Raising a lower bound with batches of operators: 6 electrons in 5 orbitals of formyl fluoride with the three bonds at C each 16° out of plane

Formyl fluoride (CHFO, SMILES O=CF), with the three bonds at C each 16° out of plane. Bond lengths in Å: O–C 1.17; C–F 1.34. We keep 6 electrons in 5 localized RHF/6-31G* orbitals, and freeze the other 18. Filled in the mean field: 1 = σ(C–F), 2 = p(F), 3 = π(O–C). Empty: 4 = π*(O–C), 5 = σ*(C–F).

Let a_p and b_p remove an up and a down electron from orbital p, and E_pq = a_p†a_q + b_p†b_q. Then H = Σ h_pq E_pq + ½ Σ (pq|rs) (E_pq E_rs − δ_qr E_ps) is defined by these rounded integrals, with h_pq = h_qp and (pq|rs) = (qp|rs) = (rs|pq). Any others are set to zero. That can drop small repulsion integrals. With that and the rounding, this H is only a model of the active space. Energies are in millihartree.
h11 = −4251, h22 = −3536, h33 = −2433, h44 = −2240, h55 = −2640, h12 = 45, h13 = 29, h14 = −42, h15 = 371, h23 = −75, h24 = −168, h25 = 2, h34 = 163, h35 = −30, h45 = 68
(11|11) = 945, (11|22) = 751, (11|33) = 349, (11|44) = 433, (11|55) = 704, (22|22) = 864, (22|33) = 283, (22|44) = 349, (22|55) = 562, (33|33) = 596, (33|44) = 539, (33|55) = 418, (44|44) = 565, (44|55) = 490, (55|55) = 645
(12|12) = 73, (13|13) = 5, (14|14) = 12, (15|15) = 173, (23|23) = 5, (24|24) = 33, (25|25) = 24, (34|34) = 160, (35|35) = 13, (45|45) = 29
(11|12) = −8, (11|13) = −5, (11|14) = 17, (11|15) = −142, (11|23) = 14, (11|24) = 58, (11|34) = −81, (11|35) = 12, (11|45) = −9, (22|12) = −7, (22|13) = −8, (22|14) = 16, (22|15) = −185, (22|24) = 111, (22|25) = 4, (22|34) = −49, (22|35) = 8, (22|45) = −7, (33|12) = −7, (33|14) = −5, (33|15) = 60, (33|23) = −12, (33|24) = −42, (33|25) = −4, (33|34) = 86, (33|35) = −2, (33|45) = 6, (44|12) = −4, (44|13) = 3, (44|14) = −7, (44|15) = 67, (44|23) = 2, (44|24) = −36, (44|25) = −2, (44|34) = −5, (44|35) = 2, (55|12) = −7, (55|14) = 6, (55|15) = −18, (55|23) = 13, (55|24) = 15, (55|34) = −75, (55|35) = 6, (55|45) = −4
(12|13) = 7, (12|23) = −2, (12|24) = 2, (12|25) = −29, (12|34) = −3, (12|35) = 9, (12|45) = −22, (13|14) = −6, (13|15) = 7, (13|24) = −2, (13|25) = 3, (13|34) = −6, (13|35) = 6, (13|45) = −10, (14|15) = −9, (14|24) = 4, (14|25) = −10, (14|34) = 3, (14|35) = −8, (14|45) = 13, (15|23) = 9, (15|24) = −57, (15|25) = −3, (15|34) = −22, (15|35) = −2, (15|45) = 3, (23|24) = −3, (23|34) = −25, (24|34) = −4, (24|45) = −2, (25|34) = −2, (25|35) = 3, (34|45) = 7, (35|45) = −15

E₀ is the lowest energy of this finite-basis H for N↑ = 3 up and N↓ = 3 down electrons. Write u_p = a_p†a_p and d_p = b_p†b_p for the occupations. ⟨H⟩ is linear in the moments, the expectation values of normal-ordered products, which make up the reduced density matrices (RDMs). As H is real, we can take the state to be real, so that a product and its adjoint have the same moment. We also average every state over exchanging up and down, so that ⟨d1⟩ = ⟨u1⟩ and so on. Minimizing ⟨H⟩ over all values of the moments that meet a chosen set of necessary conditions is a semidefinite program, and gives a lower bound (the variational 2-RDM method, or bootstrap).

The N-representability conditions that we impose are:
- Sum rules: ⟨(N↑ − 3)X⟩ = ⟨(N↓ − 3)X⟩ = 0, where X is 1, a_p†a_q or b_p†b_q.
- Box bounds: a product of occupations has a moment between 0 and 1, and any other moment is within ±0.5.
- ⟨A†A⟩ ≥ 0 for each single operator A that is a product of one or two creators or annihilators.
- The square O†O has ⟨O†O⟩ ≥ 0 for every real combination O of the operators in a chosen basis, so that their moment matrix ⟨A†B⟩ is positive semidefinite. It has a block for each way of changing N↑ and N↓, up to exchanging them: a†a (with b†b and 1), a†b, aa, ba, a†a†, a†b†, a and a†. Complete blocks give the P (pair), Q (hole pair) and G (particle–hole) conditions.

This H is small enough to diagonalize, so we do that first. To make a trial state, we take the main kets of the exact lowest state, and optimize and round their amplitudes. This trial state, which we don't normalize, gives an upper bound. In its kets, pq creates the singlet pair a_p†b_q† + a_q†b_p†, and pp creates a_p†b_p†.
ψ = 500|11 22 33⟩ − 90|11 22 44⟩ − 34|22 33 55⟩ − 12|11 22 34⟩ + 11|15 24 33⟩ − 10|11 33 44⟩ − 9|11 23 44⟩ − 6|11 24 33⟩ − 6|11 33 55⟩ + 6|22 44 55⟩ − 4|13 22 45⟩ + 3|11 22 45⟩ − 3|12 33 45⟩ + 3|22 33 45⟩ − 3|24 33 55⟩ − 2|11 22 55⟩ + 2|13 22 44⟩ + 2|15 22 33⟩ + 2|15 22 34⟩ + 2|15 23 44⟩ + 2|15 33 44⟩ − 2|22 33 44⟩ + |12 33 44⟩
Its energy is U ≈ −12716.546, and its correlation energy, counted from its first ket, is 48. The orbitals hold 1.99, 2.00, 1.94, 0.07 and 0.01 electrons, each rounded separately. By the gap we mean U minus the lower bound, and by a gain or loss a rise or fall of the lower bound. We also solve with complete blocks beforehand, and use that bound and E₀ to judge our progress and decide when to stop.

We start with these operators in the basis:
Complete blocks: a†a, aa, a†a†
The bound is then −12727.71.

For a large molecule, one solve for each operator is too slow, so here we add batches of up to 4. A candidate is an operator or small group that would give its block a negative eigenvalue at the minimizer, and its square is that of the lowest eigenvector. In each round we shortlist up to 80 candidates, by cheap estimates that use ψ. Choices are made before rounding, and ties or very near ties are broken arbitrarily. Gains, losses and computed bounds follow from the rounded gaps, so a very small gain or loss shows as zero. Moments, matrix entries, weights and other diagnostics are each rounded from unrounded values, so they can disagree in the last digits, or show as zero when small. Numbers are computed in floating point unless they are called proved. Proved bounds are rounded outwards, and the windows between them come from the printed numbers, as do percentages. By the minimizer we mean the optimal moments, taken near their analytic centre if they aren't unique.

If a square averages to −v at the minimizer, forcing it up to zero should raise the bound by about kv²/2, where k is its stiffness. A new operator often gains more than that, since it allows other squares too. One extra solve gives the stiffness of every square: 1/k = gᵀ(∇²Φ)⁻¹g, where g is the gradient of that average with respect to the independent moments, and Φ = −μ Σ log det is the interior-point solver's barrier, summed over the blocks and scalar inequalities, at the central path's point with μ = gap/200.

Candidates can overlap, if they push the minimizer the same way. With C_ij = g_iᵀ(∇²Φ)⁻¹g_j, the overlap of two is C_ij/√(C_ii C_jj), and a batch's joint estimate is the maximum of w·v − wᵀCw/2 over weights w ≥ 0. We fill batches in several ways: by violation per operator, by estimate per operator, by whatever adds most to the joint estimate per operator, and by estimate within each of the two most promising blocks, if that gives a full batch that is new. We then solve again for each batch and keep the best. The gains of single candidates and pairs are shown only for comparison, and the pairs are mostly those with the lowest and highest overlaps.

The dual solution is a certificate: it writes ⟨H⟩ as the bound plus nonnegative terms, such as weighted squares. A term's slack is its value in ψ, so the slacks add up to the gap and show where the bound, or ψ, falls short. In a tight certificate, an operator's square can therefore have a large weight only if the operator nearly annihilates ψ. A certificate's split into squares isn't unique, so squares that we quote in different places can come from different splits.

Round 1. The gap is 11.16.
Slack in each block or other part of the certificate, leaving out any that rounds to zero: single operators 3.0, a†a 7.6, a†a† 0.6.
Terms with most slack, taking at most one from each block: the square of a3†a4 + b3†b4 + 0.78 u3 − 1.2 + … with weight 214 has 2.5; the square of a3†b3† with weight 56 has 1.7.
The candidates in any of the batches:
add | lowest eigenvector of the enlarged matrix | eigenvalue −v | eigenvector's square in ψ | k | kv²/2 | gain
a1†b5, a5†b1 | a1†b5 − 0.08 a5†b1 | −0.0057 | 0.00053 | 51000 | 0.83 | 0.73
a3†b4, a4†b3 | a3†b4 − 0.2 a4†b3 | −0.038 | 0.0011 | 6900 | 5.0 | 2.89
b3a3, b4a4 | b4a4 + 0.2 b3a3 | −0.039 | 0.0018 | 3900 | 3.0 | 2.06
a1†b1†, a5†b5† | a1†b1† + 0.08 a5†b5† | −0.0071 | 0.00048 | 120000 | 3.0 | 1.29
a3†b3†, a4†b4† | a3†b3† + 0.2 a4†b4† | −0.040 | 0.0007 | 8500 | 6.8 | 3.89
Some pairs of them:
one | other | overlap | gain from both
a1†b5, a5†b1 | a3†b4, a4†b3 | −0.07 | 3.65
a1†b5, a5†b1 | b3a3, b4a4 | −0.02 | 2.75
a3†b4, a4†b3 | b3a3, b4a4 | 0.90 | 2.89
a3†b4, a4†b3 | a3†b3†, a4†b4† | 0.84 | 3.89
The batches:
filled by | candidates | sum of estimates | joint estimate | gain
most violated | a3†b3†, a4†b4†; b3a3, b4a4 | 9.8 | 7.0 | 3.89
highest estimates | a3†b3†, a4†b4†; a3†b4, a4†b3 | 11.8 | 6.9 | 3.89
best joint estimate | a3†b3†, a4†b4†; a1†b1†, a5†b5† | 9.8 | 10 | 5.95
block a†b only | a3†b4, a4†b3; a1†b5, a5†b1 | 5.83 | 6.3 | 3.65
We keep a1†b1†, a3†b3†, a4†b4† and a5†b5†. To see why a1†b1† and a5†b5† go together, note that a1†b1†|22 33 55⟩ = a5†b5†|11 22 33⟩. These kets have amplitudes −34 and 500 in ψ, so they cancel in a1†b1† + 0.068 a5†b5†. Its square averages to 0.00018 in ψ, against 0.0047 for a1†b1† alone. The new certificate has a5†b5† in the square of a1†b1† + 0.33 a3†b3† + 0.08 a5†b5† + 0.07 a4†b4†, with weight 238, and its cross terms with a5†b5† supply 13 of the coefficient 26 of ⟨a3†b3†b5a5⟩ in ⟨H⟩.

Round 2. The gap is 5.21.
The off-diagonal moments that lower the minimizer's energy most, relative to ψ, are ⟨d2a2†a4⟩ = −0.022 (−0.011 in ψ; coefficient 444 in ⟨H⟩, counting every term with this moment), ⟨a1†b1†b5a5⟩ = −0.075 (−0.067 in ψ; coefficient 346 in ⟨H⟩), ⟨a2†b2†b4a4⟩ = −0.06 (−0.02 in ψ; coefficient 66 in ⟨H⟩) and ⟨d1a2†a4⟩ = −0.019 (−0.012 in ψ; coefficient 232 in ⟨H⟩).
The candidates in any of the batches:
add | eigenvector | −v | in ψ | k | kv²/2 | gain
a2†b4, a3†b3 | 0.7 a3†b3 + 0.7 a2†b4 | −0.00030 | 0.00049 | 13000 | <0.01 | 0.00
b2a2, b3a3, b4a4, b5a5 | 0.8 b4a4 + 0.6 b5a5 + 0.2 b3a3 + 0.07 b2a2 | −0.010 | 0.0046 | 3900 | 0.20 | 0.22
a1†b2† | 0.7 a1†b2† − 0.7 a3†b3† − 0.1 a4†b4† + … | −0.0038 | 0.00038 | 2200 | 0.02 | 0.01
a2†b1† | 0.7 a2†b1† − 0.7 a3†b3† − 0.1 a4†b4† + … | −0.0038 | 0.00038 | 2200 | 0.02 | 0.01
a2†b2† | 0.8 a2†b2† + 0.5 a1†b1† + 0.3 a3†b3† + 0.1 a4†b4† + … | −0.010 | 0.0022 | 2600 | 0.13 | 1.45
a3†b4† | 0.7 a3†b3† + 0.7 a3†b4† + 0.1 a4†b4† − 0.1 a1†b1† + … | −0.0017 | 0.00015 | 51000 | 0.07 | 0.16
a4†b3† | 0.7 a3†b3† + 0.7 a4†b3† + 0.1 a4†b4† − 0.1 a1†b1† + … | −0.0017 | 0.00015 | 51000 | 0.07 | 0.16
Some pairs of them:
one | other | overlap | gain from both
a2†b4, a3†b3 | a2†b1† | 0.00 | 0.01
a2†b4, a3†b3 | a2†b2† | −0.41 | 1.45
a1†b2† | a2†b1† | 1.00 | 0.02
a3†b4† | a4†b3† | 1.00 | 0.17
The batches:
filled by | candidates | sum of estimates | joint estimate | gain
most violated | a2†b2†; a1†b2†; a2†b1†; a3†b4† | 0.24 | 0.21 | 2.01
highest estimates | a2†b2†; a3†b4†; a4†b3†; a1†b2† | 0.29 | 0.21 | 1.69
best joint estimate | a2†b2†; a3†b4†; a2†b4, a3†b3 | 0.20 | 0.30 | 1.73
block ba only | b2a2, b3a3, b4a4, b5a5 | 0.20 | 0.20 | 0.22
We keep a1†b2†, a2†b1†, a2†b2† and a3†b4†. Since a1†b2† puts an electron into the nearly full p(F), it nearly annihilates ψ, and its square averages to only 0.0009 there. The new certificate has a1†b2† in the square of a1†b2† + 0.28 a2†b1† + …, with weight 221, and its cross terms with a1†b2† supply 125 of the coefficient 146 of ⟨a1†b2†b1a2⟩ in ⟨H⟩.

Round 3. The gap is 3.20.
Off the diagonal, the energy is lowered most by ⟨d2a2†a4⟩ = −0.016 (−0.011 in ψ; coefficient 444 in ⟨H⟩), ⟨a1†b1†b5a5⟩ = −0.072 (−0.067 in ψ; coefficient 346 in ⟨H⟩), ⟨a1†b3†b5a4⟩ = 0.037 (0.008 in ψ; coefficient −32 in ⟨H⟩) and ⟨a3†b3†b4a4⟩ = −0.1759 (−0.1733 in ψ; coefficient 320 in ⟨H⟩).
The candidates in any of the batches:
add | eigenvector | −v | in ψ | k | kv²/2 | gain
a2†b3† | 0.6 a2†b3† − 0.6 a3†b4† − 0.3 a3†b3† − 0.2 a1†b1† + … | −0.0022 | 0.00027 | 26000 | 0.06 | 0.15
a2†b4† | 0.7 a2†b2† + 0.5 a2†b4† + 0.4 a3†b4† + 0.2 a1†b1† + … | −0.0019 | 0.00047 | 110000 | 0.20 | 0.37
a4†b1† | 0.6 a1†b1† + 0.6 a2†b1† + 0.4 a2†b2† + 0.2 a4†b1† + … | −0.00030 | 0.0010 | 330000 | 0.01 | 0.04
a4†b2† | 0.8 a2†b2† + 0.5 a4†b2† + 0.2 a1†b1† − 0.1 a3†b4† + … | −0.0017 | 0.00025 | 160000 | 0.23 | 0.35
a4†b5† | 0.8 a2†b1† + 0.6 a1†b2† + 0.2 a3†b3† − 0.04 a4†b5† + … | −0.0015 | 0.00069 | 420000 | 0.47 | 0.43
a5†b4† | 0.8 a1†b2† + 0.6 a2†b1† + 0.2 a3†b3† − 0.04 a5†b4† + … | −0.0015 | 0.00070 | 410000 | 0.46 | 0.43
Some pairs of them:
one | other | overlap | gain from both
a2†b3† | a4†b2† | −0.06 | 0.55
a2†b4† | a4†b2† | 0.73 | 0.41
a4†b1† | a4†b5† | 0.02 | 0.47
a4†b5† | a5†b4† | 1.00 | 0.63
The batches:
filled by | candidates | sum of estimates | joint estimate | gain
most violated | a2†b3†; a2†b4†; a4†b2†; a5†b4† | 0.95 | 0.64 | 0.94
highest estimates | a4†b5†; a5†b4†; a4†b2†; a2†b4† | 1.36 | 0.58 | 0.95
best joint estimate | a4†b5†; a4†b2†; a2†b3†; a4†b1† | 0.77 | 0.65 | 0.96
We keep a2†b3†, a4†b1†, a4†b2† and a4†b5†. Note that a2†b1†|15 24 33⟩ = a4†b5†|11 22 33⟩. These kets have amplitudes 11 and 500 in ψ, so they cancel in a2†b1† − 0.022 a4†b5†. Its square averages to 0.00014 in ψ, against 0.00086 for a2†b1† alone.

Round 4. The gap is 2.236.
Terms with most slack: the square of a3†a5 + b3†b5 − 0.89 a1†a4 − 0.89 b1†b4 + … with weight 40 has 0.6; the square of a3†b3† + 0.95 a2†b2† + 0.77 a1†b1† + 0.7 a2†b1† + … with weight 136 has 0.14.
Off the diagonal, the energy is lowered most by ⟨a1†b1†b5a5⟩ = −0.072 (−0.067 in ψ; coefficient 346 in ⟨H⟩), ⟨a1†b3†b5a4⟩ = 0.039 (0.008 in ψ; coefficient −32 in ⟨H⟩), ⟨a3†b3†b4a4⟩ = −0.1761 (−0.1733 in ψ; coefficient 320 in ⟨H⟩) and ⟨d2a1†a5⟩ = 0.0039 (0.0027 in ψ; coefficient −740 in ⟨H⟩).
The candidates in any of the batches:
add | eigenvector | −v | in ψ | k | kv²/2 | gain
a1†b5, a3†b4, a4†b3, a5†b1 | 0.7 a1†b5 − 0.7 a3†b4 + 0.2 a4†b3 − 0.08 a5†b1 | −0.0078 | 0.0013 | 2500 | 0.076 | 0.071
a1†b3† | 0.6 a1†b1† − 0.6 a1†b3† + 0.4 a2†b2† + 0.3 a3†b4† + … | −0.0010 | 0.00068 | 26000 | 0.013 | 0.016
a1†b5† | 0.6 a1†b5† + 0.6 a2†b3† − 0.3 a2†b2† − 0.2 a3†b3† + … | −0.0010 | 0.00063 | 35000 | 0.018 | 0.042
a5†b1† | 0.6 a2†b2† − 0.5 a5†b1† − 0.4 a3†b4† + 0.2 a3†b3† + … | −0.00054 | 0.00037 | 100000 | 0.015 | 0.053
a5†b2† | 0.7 a2†b1† + 0.5 a1†b2† − 0.4 a5†b2† + 0.4 a3†b4† + … | −0.00039 | 0.00034 | 370000 | 0.028 | 0.059
a5†b4† | 0.7 a1†b2† + 0.6 a2†b1† + 0.2 a3†b3† − 0.03 a5†b4† + … | −0.00080 | 0.00012 | 630000 | 0.20 | 0.162
Some pairs of them:
one | other | overlap | gain from both
a1†b5† | a5†b1† | 0.22 | 0.086
a1†b5† | a5†b2† | −0.21 | 0.128
a5†b2† | a5†b4† | 0.13 | 0.184
The batches:
filled by | candidates | sum of estimates | joint estimate | gain
most violated | a1†b5, a3†b4, a4†b3, a5†b1 | 0.076 | 0.077 | 0.071
highest estimates | a5†b4†; a5†b2†; a1†b5†; a5†b1† | 0.261 | 0.24 | 0.291
best joint estimate | a5†b4†; a5†b1†; a1†b3†; a5†b2† | 0.256 | 0.25 | 0.297
We keep a1†b3†, a5†b1†, a5†b2† and a5†b4†. Note that a1†b2†|15 24 33⟩ = a5†b4†|11 22 33⟩. These kets have amplitudes 11 and 500 in ψ, so they cancel in a1†b2† − 0.022 a5†b4†. Its square averages to 0.00014 in ψ, against 0.00086 for a1†b2† alone.

Round 5. The gap is 1.939.
Slack by part: a†a 1.53, a†a† 0.22, a†b† 0.19.
The candidates in any of the batches:
add | eigenvector | −v | in ψ | k | kv²/2 | gain
a1†b1, a3†b3 | 0.7 a3†b3 − 0.7 a1†b1 | −0.0015 | 0.0015 | 2700 | 0.003 | 0.002
a1†b5, a3†b4, a4†b3, a5†b1 | 0.7 a1†b5 − 0.7 a3†b4 + 0.2 a4†b3 − 0.08 a5†b1 | −0.0071 | 0.0012 | 3300 | 0.083 | 0.081
b1a1, b3a3, b4a4, b5a5 | 0.7 b4a4 + 0.7 b5a5 + 0.1 b3a3 + 0.05 b1a1 | −0.0049 | 0.0011 | 6100 | 0.073 | 0.065
a1†b4† | 0.7 a5†b2† + 0.5 a1†b4† + 0.4 a1†b1† − 0.2 a3†b4† + … | −0.00051 | 0.00069 | 140000 | 0.018 | 0.025
a1†b5† | 0.7 a1†b5† + 0.5 a2†b3† − 0.5 a5†b1† + 0.2 a1†b3† + … | −0.00067 | 0.00026 | 65000 | 0.015 | 0.026
a2†b5† | 0.7 a2†b5† + 0.4 a4†b1† + 0.3 a5†b2† + 0.2 a1†b1† + … | −0.00068 | 0.00062 | 130000 | 0.030 | 0.043
a3†b1† | 0.7 a3†b1† + 0.7 a1†b3† + 0.2 a2†b3† + 0.09 a5†b1† + … | −0.0024 | 0.00092 | 2800 | 0.008 | 0.010
a3†b2† | 0.7 a3†b2† + 0.6 a2†b3† + 0.4 a5†b1† + 0.2 a1†b3† + … | −0.0010 | 0.00030 | 25000 | 0.013 | 0.018
a3†b5† | 0.7 a3†b4† − 0.4 a2†b1† − 0.4 a1†b2† − 0.08 a3†b5† + … | −0.00017 | 0.00014 | 710000 | 0.010 | 0.028
Some pairs of them:
one | other | overlap | gain from both
a1†b1, a3†b3 | a3†b1† | 0.98 | 0.010
a1†b5, a3†b4, a4†b3, a5†b1 | b1a1, b3a3, b4a4, b5a5 | 0.10 | 0.162
a1†b4† | a2†b5† | 0.69 | 0.054
a1†b5† | a2†b5† | −0.18 | 0.083
The batches:
filled by | candidates | sum of estimates | joint estimate | gain
most violated | a3†b1†; a3†b2†; a1†b1, a3†b3 | 0.024 | 0.019 | 0.027
highest estimates | a2†b5†; a1†b4†; a1†b5†; a3†b2† | 0.076 | 0.059 | 0.105
best joint estimate | a2†b5†; a1†b5†; a3†b5†; a3†b1† | 0.063 | 0.074 | 0.193
block a†b only | a1†b5, a3†b4, a4†b3, a5†b1 | 0.083 | 0.085 | 0.081
block ba only | b1a1, b3a3, b4a4, b5a5 | 0.073 | 0.072 | 0.065
We keep a1†b5†, a2†b5†, a3†b1† and a3†b5†. The new certificate has a3†b5† in the square of a2†b5† + 0.59 a4†b1† + 0.52 a1†b1† + 0.16 a3†b5† + …, with weight 145, and its cross terms with a3†b5† supply −46 of the coefficient −300 of ⟨a2†a3⟩ in ⟨H⟩.

Round 6. The gap is 1.746.
The candidates in any of the batches:
add | eigenvector | −v | in ψ | k | kv²/2 | gain
a1†b5, a3†b4, a4†b3, a5†b1 | 0.7 a1†b5 − 0.7 a3†b4 + 0.2 a4†b3 − 0.08 a5†b1 | −0.0075 | 0.0012 | 4200 | 0.12 | 0.143
b1a1, b3a3, b4a4, b5a5 | 0.7 b5a5 + 0.7 b4a4 + 0.1 b3a3 + 0.06 b1a1 | −0.0048 | 0.0010 | 7400 | 0.085 | 0.096
Some pairs of them:
one | other | overlap | gain from both
a1†b5, a3†b4, a4†b3, a5†b1 | b1a1, b3a3, b4a4, b5a5 | 0.09 | 0.256
The batches:
filled by | candidates | sum of estimates | joint estimate | gain
most violated | a1†b5, a3†b4, a4†b3, a5†b1 | 0.12 | 0.12 | 0.143
highest estimates | a1†b5, a3†b4, a4†b3, a5†b1 | 0.12 | 0.12 | 0.143
best joint estimate | a1†b5, a3†b4, a4†b3, a5†b1 | 0.12 | 0.12 | 0.143
block ba only | b1a1, b3a3, b4a4, b5a5 | 0.085 | 0.086 | 0.096
We keep a1†b5, a3†b4, a4†b3 and a5†b1. Note that a1†b5|22 33 55⟩ = −a5†b1|11 22 33⟩. These kets have amplitudes −34 and 500 in ψ, so they cancel in a1†b5 − 0.068 a5†b1. Its square averages to 0.00023 in ψ, against 0.0048 for a1†b5 alone. The new certificate has a5†b1 in the square of a1†b5 − 0.07 a5†b1 − 0.05 a3†b4 + 0.03 a4†b3, with weight 186.

Round 7. The gap is 1.603.
The candidates in any of the batches:
add | eigenvector | −v | in ψ | k | kv²/2 | gain
a5†b5 | a1†b5 − 0.3 a5†b5 + 0.1 a3†b4 − 0.06 a5†b1 + … | −0.00011 | 0.00021 | 1800000 | 0.011 | 0.022
b1a1, b4a3, b3a4, b5a5 | 0.8 b5a5 − 0.4 b4a3 − 0.4 b3a4 + 0.05 b1a1 | −0.0047 | 0.0014 | 6800 | 0.075 | 0.068
b1a1, b4a3, b5a5 | 0.8 b5a5 − 0.6 b4a3 + 0.06 b1a1 | −0.0031 | 0.0011 | 14000 | 0.067 | 0.060
a1†b4† | 0.6 a2†b5† − 0.4 a1†b4† − 0.3 a5†b2† + 0.3 a4†b1† + … | −0.00025 | 0.00038 | 170000 | 0.005 | 0.013
a2†b4† | 0.5 a2†b4† + 0.5 a2†b5† − 0.4 a2†b3† + 0.4 a4†b1† + … | −0.00035 | 0.00031 | 120000 | 0.007 | 0.020
a3†b2† | 0.7 a3†b2† + 0.7 a2†b3† + 0.2 a1†b3† + 0.2 a3†b1† + … | −0.0010 | 0.00017 | 23000 | 0.012 | 0.014
a5†b3† | 0.7 a2†b5† + 0.4 a4†b1† − 0.3 a4†b2† − 0.09 a5†b3† + … | −0.00014 | 0.00040 | 840000 | 0.008 | 0.020
Some pairs of them:
one | other | overlap | gain from both
b1a1, b4a3, b3a4, b5a5 | a1†b4† | 0.01 | 0.078
b1a1, b4a3, b3a4, b5a5 | a3†b2† | −0.06 | 0.086
a1†b4† | a2†b4† | 0.19 | 0.029
a1†b4† | a5†b3† | 0.43 | 0.043
The batches:
filled by | candidates | sum of estimates | joint estimate | gain
most violated | b1a1, b4a3, b3a4, b5a5 | 0.075 | 0.076 | 0.068
highest estimates | b1a1, b4a3, b5a5; a5†b5 | 0.078 | 0.080 | 0.082
best joint estimate | b1a1, b4a3, b5a5; a3†b2† | 0.079 | 0.081 | 0.077
block a†b† only | a3†b2†; a5†b3†; a2†b4†; a1†b4† | 0.032 | 0.026 | 0.057
We keep a5†b5, b1a1, b4a3 and b5a5. The new certificate has a5†b5 in the square of a1†b5 − 0.23 a5†b5 − 0.07 a5†b1 − 0.03 a3†b4 + …, with weight 242.

Round 8. The gap is 1.521.
Terms with most slack: the square of a2†a1 + b2†b1 − 0.77 a4†a5 − 0.77 b4†b5 + … with weight 68 has 0.34; the square of a3†b3† + 0.59 a2†b2† + 0.41 a3†b4† + 0.3 a1†b1† + … with weight 337 has 0.16; the square of a1†a5† − 0.16 a2†a4† + 0.11 a3†a4† − 0.1 a1†a4† + … with weight 910 has 0.09.
The candidates in any of the batches:
add | eigenvector | −v | in ψ | k | kv²/2 | gain
a4†b4 | 0.7 a1†b5 − 0.5 a4†b4 − 0.4 a5†b5 + 0.2 a3†b4 + … | −0.0013 | 0.00035 | 17000 | 0.014 | 0.025
b2a2 | 0.9 b5a5 − 0.4 b4a3 + 0.07 b1a1 + 0.014 b2a2 | −0.00020 | 0.00044 | 350000 | 0.007 | 0.009
b3a3, b4a4 | 0.7 b5a5 + 0.7 b4a4 + 0.1 b3a3 + 0.06 b1a1 + … | −0.0063 | 0.0011 | 7900 | 0.16 | 0.162
b3a4 | 0.9 b5a5 − 0.3 b4a3 − 0.3 b3a4 + 0.06 b1a1 | −0.00029 | 0.00074 | 140000 | 0.006 | 0.009
a1†b4† | 0.6 a2†b5† − 0.4 a1†b4† − 0.3 a5†b2† + 0.3 a3†b4† + … | −0.00024 | 0.00031 | 190000 | 0.005 | 0.010
a3†b2† | 0.7 a3†b2† + 0.7 a2†b3† + 0.1 a1†b3† + 0.1 a3†b1† + … | −0.0012 | 0.00012 | 24000 | 0.017 | 0.016
a4†b3† | 0.7 a4†b3† + 0.5 a3†b4† − 0.4 a2†b5† − 0.3 a4†b1† + … | −0.00021 | 0.00015 | 240000 | 0.005 | 0.015
a5†b3† | 0.7 a2†b5† + 0.4 a4†b1† + 0.3 a2†b3† − 0.08 a5†b3† + … | −0.00011 | 0.00030 | 1100000 | 0.007 | 0.013
Some pairs of them:
one | other | overlap | gain from both
a4†b4 | b3a3, b4a4 | −0.57 | 0.285
b2a2 | b3a4 | 0.88 | 0.017
a1†b4† | a5†b3† | 0.44 | 0.033
a3†b2† | a4†b3† | −0.04 | 0.035
The batches:
filled by | candidates | sum of estimates | joint estimate | gain
most violated | b3a3, b4a4; a4†b4; a3†b2† | 0.191 | 0.33 | 0.304
highest estimates | b3a3, b4a4; a3†b2†; a4†b4 | 0.191 | 0.33 | 0.304
best joint estimate | b3a3, b4a4; a4†b4; b3a4 | 0.180 | 0.35 | 0.301
block ba only | b3a3, b4a4; b2a2; b3a4 | 0.173 | 0.17 | 0.224
block a†b† only | a3†b2†; a5†b3†; a4†b3†; a1†b4† | 0.034 | 0.030 | 0.064
We keep a4†b4, b3a3, b4a4 and a3†b2†. The new certificate has a4†b4 in the square of a1†b5 − 0.34 a5†b5 + 0.21 a3†b4 − 0.15 a4†b4 − 0.06 a5†b1 + …, with weight 177, and its cross terms with a4†b4 supply 50 of the coefficient 52 of ⟨a1†b4†b5a4⟩ in ⟨H⟩.

With 32 operators added, the bound is −12717.763 and the gap is 1.217. We stop here to keep the program small.

Gains from completing one block: a†b → 0.191; ba → 0.128; a†b† → 0.035.
Completing every block, which gives all of P, Q and G, would leave a gap of 0.849. Adding the T1 and T2 conditions as well, ⟨O†O + OO†⟩ ≥ 0 for every cubic O, would leave 0.136.

Call an orbital full if it holds over 1.5 electrons in ψ, empty if under 0.5, and otherwise half-full. This is what the bound loses when a whole class of operators is taken out of the basis, leaving aside the constant and any linear operators:
takes electrons from | puts them into | operators | loss
full | full | 18 | 3.41
empty | full | 14 | 266.7
full | empty | 14 | 37.2
empty | empty | 10 | 56.8
full, full | – | 5 | 0.327
empty, full | – | 7 | 0.207
empty, empty | – | 3 | 0.345
– | full, full | 12 | 5.19
– | empty, full | 14 | 2.04
– | empty, empty | 5 | 3.48

The sum-of-squares certificate for the conditions that we chose, rounded to rational numbers and verified in exact arithmetic, proves E₀ ≥ −12717.763. These are some of its main squares:
weight | operator | slack
710 | b1†b5 + 0.65 a1†a5 + 0.28 u4 − 0.5 + … | 0.09
426 | a1†b1† − 0.17 a1†b5† + 0.09 a2†b5† + 0.07 a5†b5† + … | 0.02
409 | a1†a5 + 0.33 d5 − 0.31 a2†a4 − 0.31 u5 + … | 0.05
312 | a3†b3† + 0.55 a3†b4† + 0.3 a5†b1† − 0.26 a1†b5† + … | 0.03
267 | a3†a4 + 0.57 b3†b4 + 0.2 d3 + 0.18 b4†b3 + … | 0.06
179 | b3†b4 + 0.18 a4†a3 + 0.17 u3 + 0.12 b3†b5 + … | 0.03
Since b1†b5 puts an electron into the nearly full σ(C–F), it nearly annihilates ψ, and its square averages to only 0.0061 there.

With the trial state, we have proved −12717.763 ≤ E₀ ≤ −12716.545, a window of 1.218, or 2.5% of ψ's correlation energy. Our earlier diagonalization gave E₀ ≈ −12716.680, so the lower bound is off by 1.083 and the upper by 0.135.